Josephson-coupled rotors on a star with four arms

Each site has an angle θᵢ of period 2π, with Lᵢ = −i∂/∂θᵢ and θᵢⱼ = θᵢ − θⱼ. Enclose the lowest eigenvalue E₀ of
  (a) H = L₁² + L₂² + 3L₃² + 2L₄² + 2L₅² − 30 cos θ₁₂ − 6 cos θ₁₃ − 30 cos θ₁₄ − 6 cos θ₁₅
  (b) H = L₁² + 3L₂² + L₃² + 3L₄² + L₅² − 40 cos θ₁₂ − 8 cos θ₁₃ − 40 cos θ₁₄ − 8 cos θ₁₅
  (c) H = L₁² + L₂² + L₃² + L₄² + L₅² − 60 cos θ₁₂ − 60 cos θ₁₃ − 60 cos θ₁₄ − 60 cos θ₁₅
  (d) H = L₁² + 2L₂² + 2L₃² + 2L₄² + 2L₅² − 60 cos θ₁₂ − 60 cos θ₁₃ − 60 cos θ₁₄ − 60 cos θ₁₅

Bounds are rounded outwards (lower ones down, upper ones up). Percentages come from the rounded numbers as printed.

(a) For positive ψ, the least value of Hψ/ψ is a lower bound (Barta). Take ln ψ = 2 cos θ₁₂ + (1/2) cos θ₁₃ + (3/2) cos θ₁₄ + (1/2) cos θ₁₅. With aᵢⱼ for its coefficients and sᵢ = Σⱼ aᵢⱼ, Lᵢ²ψ/ψ = Σⱼ aᵢⱼ cos θᵢⱼ − (Σⱼ aᵢⱼ sin θᵢⱼ)², and by Cauchy–Schwarz the square is at most sᵢΣⱼ aᵢⱼ sin²θᵢⱼ. The sites have s = 9/2, 2, 1/2, 3/2, 1/2. For H = Σ CᵢLᵢ² − Σ Jᵢⱼ cos θᵢⱼ, a bond with cosine c then contributes at least −aᵢⱼ(Cᵢsᵢ + Cⱼsⱼ)(1 − c²) − [Jᵢⱼ − aᵢⱼ(Cᵢ + Cⱼ)]c:
  1–2: −13(1 − c²) − 26c ≥ −26, at c = 1
  1–3: −3(1 − c²) − 4c ≥ −13/3, at c = 2/3
  1–4: −(45/4)(1 − c²) − (51/2)c ≥ −51/2, at c = 1
  1–5: −(11/4)(1 − c²) − (9/2)c ≥ −101/22, at c = 9/11
Adding the minima, E₀ ≥ −1994/33 ≥ −60.4243.

For an upper bound, take cos¹⁰(θ₁₂/2) cos²(θ₁₃/2) cos⁸(θ₁₄/2) cos⁴(θ₁₅/2). These bonds form a tree, so their angles are independent. A power n has ⟨cos θ⟩ = n/(n + 1), and adds n²/(8n − 4) to ⟨L²⟩ at each end. So ⟨H⟩ = 2·(25/19) + 4·(1/3) + 3·(16/15) + 3·(4/7) − 30·(10/11) − 6·(2/3) − 30·(8/9) − 6·(4/5) ≤ −53.8601.

Hence −60.4243 ≤ E₀ ≤ −53.8601, a gap of 36% of the trial energy's height above the classical minimum (72 − 53.8601 = 18.1399).

(b) Take ln ψ = (3/2) cos θ₁₂ + (1/2) cos θ₁₃ + 2 cos θ₁₄ + (1/2) cos θ₁₅. The sites have s = 9/2, 3/2, 1/2, 2, 1/2. The bonds give
  1–2: −(27/2)(1 − c²) − 34c ≥ −34, at c = 1
  1–3, 1–5: −(5/2)(1 − c²) − 7c ≥ −7, at c = 1
  1–4: −21(1 − c²) − 32c ≥ −697/21, at c = 16/21
Adding the minima, E₀ ≥ −1705/21 ≥ −81.1905.

For an upper bound, take cos⁸(θ₁₂/2) cos⁴(θ₁₃/2) cos⁸(θ₁₄/2) cos⁴(θ₁₅/2). So ⟨H⟩ = 4·(16/15) + 2·(4/7) + 4·(16/15) + 2·(4/7) − 40·(8/9) − 8·(4/5) − 40·(8/9) − 8·(4/5) ≤ −73.0920.

Hence −81.1905 ≤ E₀ ≤ −73.0920, a gap of 35% of the trial energy's height above the classical minimum (96 − 73.092 = 22.908).

(c) Take ln ψ = 2 cos θ₁₂ + (5/2) cos θ₁₃ + (5/2) cos θ₁₄ + (5/2) cos θ₁₅. The sites have s = 19/2, 2, 5/2, 5/2, 5/2. The bonds give
  1–2: −23(1 − c²) − 56c ≥ −56, at c = 1
  1–3, 1–4, 1–5: −30(1 − c²) − 55c ≥ −1325/24, at c = 11/12
Adding the minima, E₀ ≥ −1773/8 = −221.625.

For an upper bound, take cos¹⁴(θ₁₂/2) cos¹⁴(θ₁₃/2) cos¹⁴(θ₁₄/2) cos¹⁴(θ₁₅/2). So ⟨H⟩ = 2·(49/27) + 2·(49/27) + 2·(49/27) + 2·(49/27) − 60·(14/15) − 60·(14/15) − 60·(14/15) − 60·(14/15) = −5656/27 ≤ −209.4814.

Hence −221.625 ≤ E₀ ≤ −209.4814, a gap of 40% of the trial energy's height above the classical minimum (240 − 209.4814 = 30.5186).

(d) Take ln ψ = 2 cos θ₁₂ + 2 cos θ₁₃ + 2 cos θ₁₄ + 2 cos θ₁₅. The sites have s = 8, 2, 2, 2, 2. The bonds give
  1–2, 1–3, 1–4, 1–5: −24(1 − c²) − 54c ≥ −54, at c = 1
Adding the minima, E₀ ≥ −216.

For an upper bound, take cos¹²(θ₁₂/2) cos¹²(θ₁₃/2) cos¹²(θ₁₄/2) cos¹²(θ₁₅/2). So ⟨H⟩ = 3·(36/23) + 3·(36/23) + 3·(36/23) + 3·(36/23) − 60·(12/13) − 60·(12/13) − 60·(12/13) − 60·(12/13) ≤ −202.7558.

Hence −216 ≤ E₀ ≤ −202.7558, a gap of 36% of the trial energy's height above the classical minimum (240 − 202.7558 = 37.2442).